Temple's inequality for a well between two plateaus

(a) A particle on the line has H = −d²/dx² + V with V = 36 tanh⁴x − 2 tanh²x + tanh x (ħ²/2m = 1). E₀ is its lowest energy. Enclose E₀ from the mean and variance of H in simple states, with a proved bound on the next level.
(b) As in (a), with V = 36 tanh⁴x − 2 tanh²x + 4 tanh x.
(c) As in (a), with V = 36 tanh⁴x − 2 tanh²x + 9 tanh x.

Bounds are rounded outwards (lower ones down, upper ones up), ρ is rounded down, and energy variances are rounded up. Gaps and percentages come from the rounded numbers as printed.

(a) Put t = tanh x ∈ (−1, 1), so that t′ = 1 − t² and V = 36t⁴ − 2t² + t, which tends to 33 on the left and 35 on the right.

Let E₁ be the bottom of the rest of the spectrum. The Rosen–Morse potential V₀ = 20t² + t has levels eₙ = 20 − (4 − n)² − (1/4)/(4 − n)² while 4 − n > √2/2, and a continuum from 19. Since
  V − V₀ + 27/8 = 36t⁴ − 22t² + 27/8 = 36(t² − 11/36)² + 1/72 ≥ 0
min–max gives E₁ ≥ 395/36 − 27/8 = 547/72.

If E₁ ≥ ρ, then (H − E₀)(H − ρ) ≥ 0, so a state of mean energy η < ρ and variance σ² gives Temple's bounds η − σ²/(ρ − η) ≤ E₀ ≤ η. Take ρ = 15/2.

For ψ = φ = sech⁴x, (H − 4)ψ = (36t⁴ − 22t² + t)φ. Averaging over the normalized φ², (n + 8)⟨tⁿ⁺¹⟩ = n⟨tⁿ⁻¹⟩, so ⟨t⟩ = 0, ⟨t²⟩ = 1/9, ⟨t³⟩ = 0, ⟨t⁴⟩ = 1/33, ⟨t⁵⟩ = 0, ⟨t⁶⟩ = 5/429 and ⟨t⁸⟩ = 7/1287. Then
  (ψ, (H − 4)ψ) = ⟨36t⁴ − 22t² + t⟩ = 12/11 − 22/9 = −134/99
  ‖(H − 4)ψ‖² = ⟨1296t⁸ − 1584t⁶ + 72t⁵ + 484t⁴ − 44t³ + t²⟩ = 1008/143 − 240/13 + 44/3 + 1/9 = 4331/1287
so η = 4 − 134/99 = 262/99 and σ² = 4331/1287 − (134/99)² < 1.54. Thus E₀ ≥ 262/99 − 1.54/(15/2 − 262/99) > 2.32.

So 2.32 ≤ E₀ ≤ 2.65, a gap of 12% of the zero-point energy (2.80). Numerically (uncertified) E₀ ≈ 2.566. On the same scale the lower bound misses it by 8.8%, and the upper by 3.0%. By Eckart's inequality this state has a squared overlap of at least (ρ − η)/(ρ − E₀) ≥ (961/198)/(15/2 − 2.32) ≥ 0.936 with the true one.

(b) Put t = tanh x ∈ (−1, 1), so that t′ = 1 − t² and V = 36t⁴ − 2t² + 4t, which tends to 30 on the left and 38 on the right.

The Rosen–Morse potential V₀ = 20t² + 4t has levels eₙ = 20 − (4 − n)² − 4/(4 − n)² while 4 − n > √2, and a continuum from 16. Since
  V − V₀ + 27/8 = 36t⁴ − 22t² + 27/8 = 36(t² − 11/36)² + 1/72 ≥ 0
min–max gives E₁ ≥ 95/9 − 27/8 = 517/72.

Take ρ = 43/6.

For ψ = φ = e^(−x/2) sech⁴x, (H − 15/4)ψ = (36t⁴ − 22t²)φ. Averaging over the normalized φ², (n + 8)⟨tⁿ⁺¹⟩ = n⟨tⁿ⁻¹⟩ − ⟨tⁿ⟩, so ⟨t²⟩ = 1/8, ⟨t⁴⟩ = 3/80, ⟨t⁶⟩ = 1/64 and ⟨t⁸⟩ = 1/128. Then
  (ψ, (H − 15/4)ψ) = ⟨36t⁴ − 22t²⟩ = 27/20 − 11/4 = −7/5
  ‖(H − 15/4)ψ‖² = ⟨1296t⁸ − 1584t⁶ + 484t⁴⟩ = 81/8 − 99/4 + 363/20 = 141/40
so η = 15/4 − 7/5 = 47/20 and σ² = 141/40 − (7/5)² = 313/200. Thus E₀ ≥ 47/20 − (313/200)/(43/6 − 47/20) = 2341/1156 > 2.02.

So 2.02 ≤ E₀ ≤ 2.35, a gap of 9.7% of the zero-point energy (3.39). Numerically (uncertified) E₀ ≈ 2.278. On the same scale the lower bound misses it by 7.6%, and the upper by 2.1%. By Eckart's inequality this state has a squared overlap of at least (ρ − η)/(ρ − E₀) ≥ (289/60)/(43/6 − 2.02) ≥ 0.935 with the true one.

(c) Put t = tanh x ∈ (−1, 1), so that t′ = 1 − t² and V = 36t⁴ − 2t² + 9t, which tends to 25 on the left and 43 on the right.

The Rosen–Morse potential V₀ = 99t²/4 + 9t has levels eₙ = 99/4 − (9/2 − n)² − (81/4)/(9/2 − n)² while 9/2 − n > 3√2/2, and a continuum from 63/4. Since
  V − V₀ + 5 = 36t⁴ − 107t²/4 + 5 = 36(t² − 107/288)² + 71/2304 ≥ 0
min–max gives E₁ ≥ 1063/98 − 5 = 573/98.

Take ρ = 23/4.

For ψ = φ = e^(−x) sech⁴x, (H − 3)ψ = (36t⁴ − 22t² + t)φ. Averaging over the normalized φ², (n + 8)⟨tⁿ⁺¹⟩ = n⟨tⁿ⁻¹⟩ − 2⟨tⁿ⟩, so ⟨t⟩ = −1/4, ⟨t²⟩ = 1/6, ⟨t³⟩ = −1/12, ⟨t⁴⟩ = 2/33, ⟨t⁵⟩ = −5/132, ⟨t⁶⟩ = 25/858 and ⟨t⁸⟩ = 7/429. Then
  (ψ, (H − 3)ψ) = ⟨36t⁴ − 22t² + t⟩ = 24/11 − 11/3 − 1/4 = −229/132
  ‖(H − 3)ψ‖² = ⟨1296t⁸ − 1584t⁶ + 72t⁵ + 484t⁴ − 44t³ + t²⟩ = 3024/143 − 600/13 − 30/11 + 88/3 + 11/3 + 1/6 = 4661/858
so η = 3 − 229/132 = 167/132 and σ² = 4661/858 − (229/132)² < 2.43. Thus E₀ ≥ 167/132 − 2.43/(23/4 − 167/132) > 0.72.

So 0.72 ≤ E₀ ≤ 1.27, a gap of 13% of the zero-point energy (4.13). Numerically (uncertified) E₀ ≈ 1.118. On the same scale the lower bound misses it by 9.6%, and the upper by 3.7%. By Eckart's inequality this state has a squared overlap of at least (ρ − η)/(ρ − E₀) ≥ (148/33)/(23/4 − 0.72) ≥ 0.89 with the true one.